Ground-state phase diagram of the 4-state Potts model on the pyrochlore lattice

The infinite pyrochlore lattice has sites (0,0,0), (1,1,0), (1,0,1), (0,1,1), repeated with periods (2,2,0), (2,0,2) and (0,2,2), with metric R² = x² + y² + z². Each site has one of 4 colours s, and H = Σ J δ(sᵢ, sⱼ), counting each pair once, with couplings labelled by symmetry class.

class | R² | example | pairs per site
1 | 2 | (0,0,0) to (1,1,0) | 3
3 | 8 | (0,0,0) to (−2,2,0), no site at its midpoint | 3

Bound the ground-state energy per site, E₀, for all real J₁ and J₃.

With spatial averages P = ⟨δ(sᵢ, sⱼ)⟩, the energy per site is E = 3J₁P₁ + 3J₃P₃. An inequality that holds in every state of a small cluster can be averaged over all the cluster's symmetry images. That makes it a linear constraint on these moments in any configuration, periodic or not. Below, a, b, c, … are the values on a cluster's sites, in order, and brackets give the classes of their pairs.

On the triangle a (−1,−1,0), b (0,0,0), c (1,0,1) [ab, bc in class 1; ac in a further class 2, with R² = 6], weights 1, −1, 1 give ⟨Σ N²⟩ = 3 − 4P₁ + 2P₂ ≥ 1, or 1 − 2P₁ + P₂ ≥ 0. Here N is the total weight of the sites of one colour, and 4 integers with a given sum have the least Σ N² when as equal as possible. On the tetrahedron a (0,0,0), b (−2,2,0), c (0,1,1), d (−2,0,2) [ac in 1; bc, cd in 2; ab, ad, bd in 3], weights 1, 1, −1, 1 give ⟨Σ N²⟩ = 4 − 2P₁ + 6P₃ − 4P₂ ≥ 1+1, or 1 − P₁ + 3P₃ − 2P₂ ≥ 0. Adding these two with weights 2 and 1 cancels P₂ and leaves L₁ = 3 − 5P₁ + 3P₃ ≥ 0.
On (−1,−1,0), (0,0,0), (1,0,1) [ab, bc in 1; ac in 2], weights 1, −1, 1 give ⟨Σ N²⟩ = 3 − 4P₁ + 2P₂ ≥ 1, or 1 − 2P₁ + P₂ ≥ 0. On a (0,0,0), b (−3,1,0), c (−2,2,0), d (0,1,1), e (−2,0,2) [ad, bc in 1; be, cd, de in 2; ac, ae, ce in 3; ab, bd in a further class 4, with R² = 10], weights 1, −1, 1, −1, 1 give ⟨Σ N²⟩ = 5 − 4P₁ + 6P₃ − 6P₂ ≥ 1, or 2 − 2P₁ + 3P₃ − 3P₂ ≥ 0. Adding these two with weights 3 and 1 cancels P₂ and leaves L₂ = 5 − 8P₁ + 3P₃ ≥ 0.
On a (1,1,0), b (2,2,0), c (1,0,1), d (0,1,1), e (3,2,1), f (2,3,1), g (2,0,2), k (3,1,2), l (0,2,2), m (1,3,2), with [ab] for δ(a, b), add these lines, whose means follow the arrows:
  −2([gk] + [lm]) − 4([cd] + [ef]) − 5([ac] + [ad] + [be] + [bf]) − 7([cg] + [dl] + [ek] + [fm]) − 12[ab] → −72P₁
  6([gl] + [km]) + 5([ak] + [am] + [bg] + [bl]) → 32P₃
  2([cf] + [de]) − 2([gm] + [kl]) → 0, in class 4
Over 4¹⁰ states the least sum is −44, so L₃ = 11 − 18P₁ + 8P₃ ≥ 0.

These, with the obvious P₁ ≥ 0, P₃ ≥ 0 and 1 − P₃ ≥ 0, enclose a polygon with 6 vertices. As E is linear, its least value at a vertex bounds E₀ from below.

vertex | k with Lₖ = 0 | P₁ | P₃ | E
I | 2 | 1 | 1 | 3J₁ + 3J₃
II | – | 0 | 1 | 3J₃
III | – | 0 | 0 | 0
IV | 2, 3 | 7/10 | 1/5 | (21J₁ + 6J₃)/10
V | 1, 3 | 9/14 | 1/14 | (27J₁ + 3J₃)/14
VI | 1 | 3/5 | 0 | 9J₁/5

Periodic structures realize these:
I: colour 1 everywhere.
II: colour 1 at (0,0,0); colour 2 at (1,1,0); colour 3 at (1,0,1); otherwise colour 4, with periods (2,2,0), (2,0,2), (0,2,2) (4-site cell).
III: colour 1 at (0,0,0), (3,2,1), (1,3,2), (2,1,3); colour 2 at (1,1,0), (2,3,1), (0,2,2), (3,0,3); colour 3 at (3,3,0), (0,1,1), (2,0,2), (1,2,3); otherwise colour 4, with periods (4,0,0), (0,4,0), (0,0,4) (16-site cell).

No structure was found for IV, V or VI, so the bounds do not meet everywhere. At J₁ = −1, J₃ = 1, for example, VI and III give −9/5 ≤ E₀ ≤ 0, a gap of 60% of the range of the realized vertices' energies, 0 to 3. A structure found away from the vertices narrows this gap. A realized vertex is a ground state wherever no adjacent vertex (in brackets) is lower:
I: J₁ ≤ 0 (II), 3J₁ + 8J₃ ≤ 0 (IV).
II: J₁ ≥ 0 (I), J₃ ≤ 0 (III).
III: J₃ ≥ 0 (II), J₁ ≥ 0 (VI).

The last table starts from the box in which each moment has its own range, and admits the Lₖ by cluster size. It counts the region's vertices and those that a structure realizes. The searches whose results were kept took 0.4 s.

inequalities | vertices | realized | relative area
none | 4 | 3 | 1.23
up to 4 sites | 5 | 3 | 1.07
up to 5 sites | 5 | 3 | 1.0005
up to 10 sites | 6 | 3 | 1.0000